Three qubits on a chain with antisymmetric exchange, and two modes with transverse coupling

With Pauli matrices X, Y, Z and untruncated oscillators a and b, in units of a's quantum,
H = 0.25(Z₁ + Z₂ + Z₃) − 0.5(X₁Z₂ − Z₁X₂ + X₂Z₃ − Z₂X₃) + a†a + b†b + 0.3(X₁ + X₂ + X₃)(a + a†) + 0.5X₂(b + b†).
Bound the ground energy E from below, by sums of squares and by constraints on the ground state's moments.

Bounds are rounded outwards (lower ones down, upper ones up). Gaps and percentages come from the printed numbers.

H is real. A Ritz state with up to 10 quanta gives E ≤ −1.89364652, which is S ≈ 0.270 below the uncoupled level at −1.6233. Dropping the squares A†A with A = 0.3(X₁ + X₂ + X₃) + a and A†A with A = 0.5X₂ + b leaves −0.52 + 0.25(Z₁ + Z₂ + Z₃) − 0.18(X₁X₂ + X₁X₃ + X₂X₃) − 0.5(X₁Z₂ − Z₁X₂ + X₂Z₃ − Z₂X₃), so E ≥ −2.1354, a gap of 0.90 S.

Any other squares A†A may be dropped too, if what remains acts on the qubits alone. Letting A combine a, a†, b, b† and qubit operators of the same symmetry gives −1.9111, closing 93% of that gap. Further terms in A, the best pair first, with the runners-up in brackets:
X₁Z₂X₃b and X₁Z₂X₃b†: −1.8992, 98% closed (in their place, the pair with X₁X₃b would reach about −1.9015 and that with X₁Z₂b −1.9021).
Z₂b and Z₂b†: −1.8973, 98% closed (in their place, the pair with X₁X₃b would reach about −1.8973 and that with X₁Y₂Y₃a −1.8983).
X₁Z₂X₃a and X₁Z₂X₃a†: −1.8965, 99% closed (in their place, the pair with X₁Z₂a would reach about −1.8965 and that with Z₂X₃a −1.8965).
Y₁Z₂Y₃b and Y₁Z₂Y₃b†: −1.8957, 99% closed (in their place, the pair with X₁X₃b would reach about −1.8959 and that with Z₁Z₃a −1.8959).

Allowing every A that is linear in the oscillators is the same as minimizing ⟨H⟩ over moments of degree 2 with all ⟨A†A⟩ ≥ 0, and gives −1.8936484. An eigenstate also has ⟨[H, O]⟩ = 0.
A ground state has ⟨O†[H, O]⟩ ≥ 0 as well, since O cannot lower its energy. The cases that limit the fourth moments are
O = a²: ⟨0.6(X₁a†²a + X₂a†²a + X₃a†²a) + 2a†²a²⟩ ≤ 0.
O = ab: ⟨0.5X₂a†b†a + 0.3(X₁a†b†b + X₂a†b†b + X₃a†b†b) + 2a†b†ab⟩ ≤ 0.
O = b²: ⟨X₂b†²b + 2b†²b²⟩ ≤ 0.

In the table O runs over the products whose commutator fits the degree, and ⟨Oᵢ†[H, Oⱼ]⟩ is a positive matrix. A row keeps the bound from a subset of its constraints if that came out higher.
constraints | moments | lower bound | gap/S | time
degree 2: squares | 491 | −1.8936484 | 7.0e-6 | 0.2 s
and [H, O] | 491 | −1.89364724 | 2.7e-6 | 0.4 s
and O†[H, O] | 491 | −1.89364721 | 2.6e-6 | 2 s
degree 4: squares alone | 2263 | −1.8936484 | 7.0e-6 | 10 s
and O†[H, O] for O = a², ab, b² | 2263 | −1.89364696 | 1.6e-6 | 20 s
and [H, O] | 2263 | −1.89364666 | 5.2e-7 | 30 s
and O†[H, O] | 2263 | −1.89364666* | 5.2e-7 | 300 s
*Proved, but the solver was too inaccurate to tell whether these constraints give more.
Squares of degree 4 alone gain nothing, as their quartic terms cannot cancel. The solver's residuals are bounded with the ground state's ‖aᵏψ‖ ≤ 0.9ᵏ and ‖bᵏψ‖ ≤ 0.5ᵏ, which follow from taking those powers for O. Maximizing ⟨H⟩ under the last row's constraints gives E ≤ −1.8915 with no trial state.

With ⟨H⟩ held below the Ritz bound, the sixth row encloses these moments of the equal mixture of ground states:
moment | first row's optimum (uncertified) | proved
⟨Z₁⟩ | −0.290 | [−0.2899, −0.2898]
⟨Z₂⟩ | −0.501 | [−0.5013, −0.5012]
⟨Z₃⟩ | −0.290 | [−0.2899, −0.2898]
⟨X₁Z₂⟩ | 0.533 | [0.5334, 0.5335]
⟨Z₁X₂⟩ | −0.601 | [−0.6006, −0.6005]
⟨X₂Z₃⟩ | 0.601 | [0.6005, 0.6006]
⟨Z₂X₃⟩ | −0.533 | [−0.5335, −0.5334]
⟨X₁a⟩ | −0.219 | [−0.2194, −0.2193]
⟨X₂a⟩ | −0.352 | [−0.3520, −0.3519]